Two strictly correlated electrons in an exponential dot with a dome-shaped core

In the continuous plane, two electrons have a density ρ that is the sum of a part ∝ (1 − r²/4) for r < 2, holding 1, and a part ∝ exp(−r), holding 1. Pairs at distance d repel with w = exp(−d/2)/d. V is the least mean repulsion of any plan, a joint distribution of the two positions with density ρ.

Bounds on the repulsion are rounded outwards (lower ones down, upper ones up). Gaps come from the printed numbers.

The distance is at most r₁ + r₂, with equality on opposite sides of the centre. Its mean is therefore at most ∫rρ = 1·(16/15) + 1·2 = 46/15, and as w is falling and convex, V ≥ w(∫rρ) ≥ 0.0703. Convexity also makes it best to match small radii with large ones, since swapping partners brings two distances closer together whenever one pair has both larger radii. With N(r) the mean number within r, the optimal plan has N(r₁) = t and N(r₂) = 2 − t, for t uniform in (0, 1). The two radii meet at r = 1.26.

To bound its energy, cut t into K equal slices. Since w is convex, a pair's mean repulsion in a slice is at least w at its mean distance (Jensen), and at most the chord of w there, drawn across all distances that the positions' ranges allow (w at the least, if they are unbounded). For K = 5, with the chords from unrounded radii:
t | inner radius | outer radius | mean distance | repulsion ≥ | ≤
0 to 0.2 | 0 to 0.485 | 2.99 to ∞ | 0.317 + 4.24 | 0.0224 | 0.0748
0.2 to 0.4 | 0.485 to 0.715 | 2.02 to 2.99 | 0.6047 + 2.462 | 0.0703 | 0.0806
0.4 to 0.6 | 0.715 to 0.908 | 1.66 to 2.02 | 0.8130 + 1.811 | 0.1026 | 0.1062
0.6 to 0.8 | 0.908 to 1.09 | 1.45 to 1.66 | 0.99814 + 1.5526 | 0.1095 | 0.1116
0.8 to 1 | 1.09 to 1.26 | 1.26 to 1.45 | 1.1755 + 1.3558 | 0.1114 | 0.1132

Averaging over the slices, with the last upper bound standing for V in gap/V:
K | V ≥ | V ≤ | gap/V | time
1 | 0.0703 | 0.4204 | 414% | <0.01 s
2 | 0.0780 | 0.1744 | 114% | <0.01 s
5 | 0.08324 | 0.09728 | 17% | <0.01 s
20 | 0.08451 | 0.08548 | 1.1% | 0.03 s
100 | 0.084637 | 0.084688 | 0.060% | 0.1 s
500 | 0.08464500 | 0.08464792 | 0.0034% | 0.5 s

The dual certificate is the Kantorovich potential u, with u′(r) = w′(r + f), where f is the partner's radius, and u(∞) = 0. Then u(r₁) + u(r₂) − w(d) is greatest on the plan, where it equals 0.2584, so V = ∫ρu − 0.2584. Uncertified values:
r | N(r) | f | w(r + f) | u(r) | u(f)
0.1 | 0.010 | 6.68 | 0.0050 | 0.2583 | 0.0051
0.23 | 0.049 | 4.77 | 0.0164 | 0.2574 | 0.0175
0.42 | 0.153 | 3.345 | 0.0404 | 0.2535 | 0.0454
0.61 | 0.303 | 2.427 | 0.0721 | 0.2450 | 0.0855
0.77 | 0.455 | 1.8762 | 0.1006 | 0.2330 | 0.1261
0.91 | 0.602 | 1.66 | 0.1076 | 0.2200 | 0.1460
1 | 0.702 | 1.549 | 0.1097 | 0.2113 | 0.1568
1.2 | 0.928 | 1.33 | 0.1116 | 0.1915 | 0.1785
1.3 | 1.040 | 1.229 | 0.1117 | 0.1815 | 0.1886
1.6 | 1.345 | 0.958 | 0.1088 | 0.1518 | 0.2155
2 | 1.594 | 0.721 | 0.0943 | 0.1155 | 0.2372
3.4 | 1.853 | 0.4105 | 0.0390 | 0.0437 | 0.2538